Random pinning in a harmonic sodalite net: the zero-point energy

Atoms of mass 1 on the infinite sodalite net (the corners and edges of space-filling truncated octahedra) have one displacement x each. A site has 4 neighbours. A bond costs ½K(x_i − x_j)², with K = 1, and each site has a tether ½x². Independently, with probability 1/4, each tether is removed.
Bound the quantum ground-state energy per atom, e, with ħ = 1.

Bounds and ranges, including those in percent, are rounded outwards (lower ends down, upper ends up). Gaps and other percentages come from the printed bounds.

Let ξ = 1 or 0 be the factor on a tether's stiffness, so that ξ_k = ⟨ξᵏ⟩ = 3/4 for every k ≥ 1. With D the force-constant matrix in mass-weighted coordinates, e = ½ tr √D per atom. This is 1.092783 to 1.092784 if every ξ = 1, and 0.960507 to 0.960571 if every ξ = 0. It is jointly concave in the ξ's and, as a trace norm, jointly convex in their square roots. By Jensen's inequality, the uniform crystal with ξ = 3/4 gives e ≤ 1.0620, and that with ξ = 9/16 = ⟨√ξ⟩² gives e ≥ 1.0380. Raising one ξ lowers D^(−1/2), and with it the slope of e in any other, so e is also concave in the probability. Two pure domains thus give e ≥ 3/4 × 1.092783 + 1/4 × 0.960507 ≥ 1.0597.

At most μ₀ = 1 mode per atom can have ω > 0. The moments μ_k = tr Dᵏ per atom are sums over closed walks on the atoms. Staying has the weight (4 + ξ)/m, and stepping along a bond −K/m. Using one tether j times brings a factor ξ_j:
μ₁ = 4 + ξ₁ = 19/4
μ₂ = 20 + 8ξ₁ + ξ₂ = 107/4
μ₃ = 112 + 60ξ₁ + 12ξ₂ + ξ₃ = 667/4
μ₄ = 672 + 448ξ₁ + 112ξ₂ + 8ξ₁² + 16ξ₃ + ξ₄ = 4437/4

Now 2e sums ω over the modes, and μ_k sums ω²ᵏ. By Hölder's inequality, e ≤ ½√(μ₀μ₁) ≤ 1.0898 and e ≥ ½√(μ₁³/μ₂) ≥ 1.0008. Polynomials that are nonnegative for ω ≥ 0 and have no odd power beyond ω, summed over the modes, do better:
(ω − 1.5)²(ω − 2.5)²(ω² + 8ω + 19.75) = ω⁶ − 20.75ω⁴ + 238.1875ω² − 480ω + 277.734375 ≥ 0, so 960e ≤ 277.734375μ₀ + 238.1875μ₁ − 20.75μ₂ + μ₃, or e ≤ 1.0634.
ω(ω − 2)²(ω − 2.5)²(404ω³ + 3636ω² + 11821ω + 14580) = 404ω⁸ − 8682ω⁶ + 72845.25ω⁴ − 360575ω² + 364500ω ≥ 0, so 729000e ≥ 360575μ₁ − 72845.25μ₂ + 8682μ₃ − 404μ₄, or e ≥ 1.0476.

Such polynomials with n double roots need the moments up to μ_2n, and the best roots are Gauss nodes. The moments are exact, from an expansion in the fluctuations of ξ with the listed number of terms.
n | μ_2n/μ_(2n−1) | terms | e ≥ | e ≤ | gap/upper bound | seconds from n − 1 to n
2 | 6.65 | 24 | 1.0499 | 1.0628 | 1.2% | 0.003
3 | 7.18 | 84 | 1.05808 | 1.06066 | 0.24% | 0.004
4 | 7.50 | 276 | 1.05971 | 1.06039 | 0.064% | 0.005
5 | 7.71 | 884 | 1.060151 | 1.060333 | 0.017% | 0.009
6 | 7.85 | 2786 | 1.060265 | 1.060322 | 0.0054% | 0.02
8 | 8.05 | 26898 | 1.060312 | 1.060318 | 0.00057% | 0.2
In all, 1.060312 ≤ e ≤ 1.060318.

The random mixture lies 0.054% to 0.057% above two pure domains. At other probabilities, with n = 11:
probability | μ₁ | μ₂ | e ≥ | e ≤ | excess over domains
0.1 | 4.9 | 28.1 | 1.079832 | 1.079833 | 0.024% to 0.026%
0.5 | 4.5 | 24.5 | 1.027522 | 1.027524 | 0.082% to 0.086%
0.75 | 4.25 | 22.25 | 0.994317 | 0.994328 | 0.069% to 0.076%
0.9 | 4.1 | 20.9 | 0.974125 | 0.974161 | 0.034% to 0.044%